Temple's bound for an excited level of He₃H₂⁷⁺ as a piece of the simple cubic lattice

Nuclei 1–5, of charges 2, 2, 2, 1, 1, are fixed at (0,0,0), (0,1,0), (1,0,0), (1,1,0) and (1,1,1), in units of 2. An electron in ℝ³, at distances r₁, …, r₅ from them, has H = −½Δ − 2/r₁ − 2/r₂ − 2/r₃ − 1/r₄ − 1/r₅ in atomic units. We enclose the lowest level E that transforms like x−y under Cs, about the centroid, from a trial function's mean ⟨H⟩ and variance σ².

Bounds are rounded outwards (lower ones down, upper ones up), and gaps come from the printed numbers. Each basis's ⟨H⟩ and Eckart's numerator are rounded up, and ρ and Eckart's denominator down.

The point group Cs makes the sites within {2,3} equivalent. The distances, which the sums use unrounded, are
site | to 1 | to 2 | to 3 | to 4 | to 5 | others' charge/distance, summed
1 | 0 | 2 | 2 | 2.83 | 3.46 | 2.64
2 | 2 | 0 | 2.83 | 2 | 2.83 | 2.56
4 | 2.83 | 2 | 2 | 0 | 2 | 3.21
5 | 3.46 | 2.83 | 2.83 | 2 | 0 | 2.49

All trial functions below have E's symmetry. If ρ is at most the next level of that symmetry, then ⟨(H−E)(H−ρ)⟩ ≥ 0, so E ≥ ⟨H⟩ − σ²/(ρ − ⟨H⟩) once ⟨H⟩ < ρ. Birman–Schwinger with N Sturmian shells on each of the 5 sites and a bounded tail certifies these floors under the first three such levels:
N | lowest | second | third | time
2 | −8.00 | −4.70 | −4.53 | 20 ms
4 | −5.29 | −3.03 | −2.79 | 20 ms
6 | −4.74 | −2.75 | −2.55 | 60 ms
8 | −4.62 | −2.72 | −2.52 | 0.2 s
11 | −4.567 | −2.710 | −2.502 | 1.6 s
So take ρ = −2.71.

As a first trial function u, add up
2e^(−0.4rᵢ²) + 10e^(−2rᵢ²) + 7e^(−12rᵢ²) for i = 2, and its negative for i = 3.
With T = −½Δ and V = T − H, normalized u has ⟨T⟩ = 2.42, ⟨V⟩ = 6.86, ‖Tu‖² = 18.06, 2⟨Tu,Vu⟩ = 57.11 and ⟨V²⟩ = 63.42. So ⟨H⟩ is in [−4.45, −4.44] and σ² = ‖Hu‖² − ⟨H⟩² ≈ 18.06 − 57.11 + 63.42 − 19.72, from unrounded integrals, is at most 4.65, which gives E ≥ −4.45 − 4.65/1.73 ≥ −7.14.

Now give each site Gaussians with exponents 0.04×2.5ʲ, j = 0–32 for s, 0–16 for p, 0–7 for d and 2–5 for f, and keep their combinations of that symmetry; the interval integrals take 7.2 s. Temple uses the Ritz vector, and Lehmann's bound is Temple's maximized over the basis, which grows in j or in angular momentum, whichever gives the smaller σ². The split is the percentage of σ² within 0.06 of a site, from 0.06 to 0.6, and beyond 0.6 (uncertified).
basis | size | ⟨H⟩ | σ² ≤ | split | Temple | Lehmann | its gap/(−E)
s, j≤4 | 5 | −4.291 | 4.79 | 39/52/9 | −7.33 | −6.05 | 39%
s, j≤7 | 8 | −4.482 | 3.30 | 85/12/3 | −6.35 | −5.58 | 24%
s, j≤11 | 12 | −4.487 | 0.744 | 84/3/13 | −4.91 | −4.85 | 8.0%
s, j≤16 | 17 | −4.4879 | 0.181 | 37/12/51 | −4.590 | −4.586 | 2.2%
sp, j≤16 | 119 | −4.5282 | 0.0765 | 83/3/14 | −4.571 | −4.568 | 0.88%
sp, j≤21 | 124 | −4.52821 | 0.0197 | 35/11/54 | −4.5391 | −4.5371 | 0.20%
spd, j≤21 | 212 | −4.52994 | 0.00777 | 85/3/12 | −4.5343 | −4.5339 | 0.087%
spd, j≤26 | 217 | −4.529940 | 0.00193 | 38/15/47 | −4.53101 | −4.53079 | 0.019%
spdf, j≤26 | 281 | −4.530013 | 0.000809 | 82/6/12 | −4.53046 | −4.53043 | 0.0092%
spdf, j≤32 | 287 | −4.5300133 | 0.000201 | 28/22/50 | −4.530124 | −4.530093 | 0.0018%
In the last row Temple's bound is 0.000201/1.82 ≈ 0.00011 under ⟨H⟩, and beats the Sturmian floor −4.567.

Raising the top exponent from 24 to 954 divides σ² by 4.4 and lifts Temple's bound by 1.4, while the unrounded ⟨H⟩ moves by 0.005.

Leaving out some of the 287 functions moves the two unrounded bounds as follows:
left out | ⟨H⟩ rises by | Lehmann falls by
j>11 | 2.4×10⁻⁵ | 0.13
exponents up to 0.1 | 4.0×10⁻⁷ | 1.6×10⁻⁶
p | 0.0035 | 0.0088
d | 0.0014 | 0.0027
f | 7.3×10⁻⁵ | 0.00036
those on {1} | 0.00067 | 0.00069
those on {2,3} | 0.52 | 0.91
those on {4} | 6.4×10⁻⁵ | 0.00020
those on {5} | 3.8×10⁻⁶ | 1.1×10⁻⁵

The second level's floor from N = 2, −4.70, is under E itself and can't serve as ρ. With ρ = −3.03 from N = 4, Temple's last gap would be 0.00013 in place of 0.00011. Lehmann's method with two levels under ρ = −2.51 gives E ≥ −4.530085. Its floor for the second level of this symmetry, with the second Ritz value, puts that level in [−2.7075, −2.7061], which is [1.8225, 1.8240] above E. By Eckart's inequality, at most (⟨H⟩ − E)/(ρ − E) ≤ 7.2×10⁻⁵/1.82 ≤ 4.0×10⁻⁵ of the last Ritz vector's squared norm lies outside the true state. Altogether −4.530085 ≤ E ≤ −4.5300133.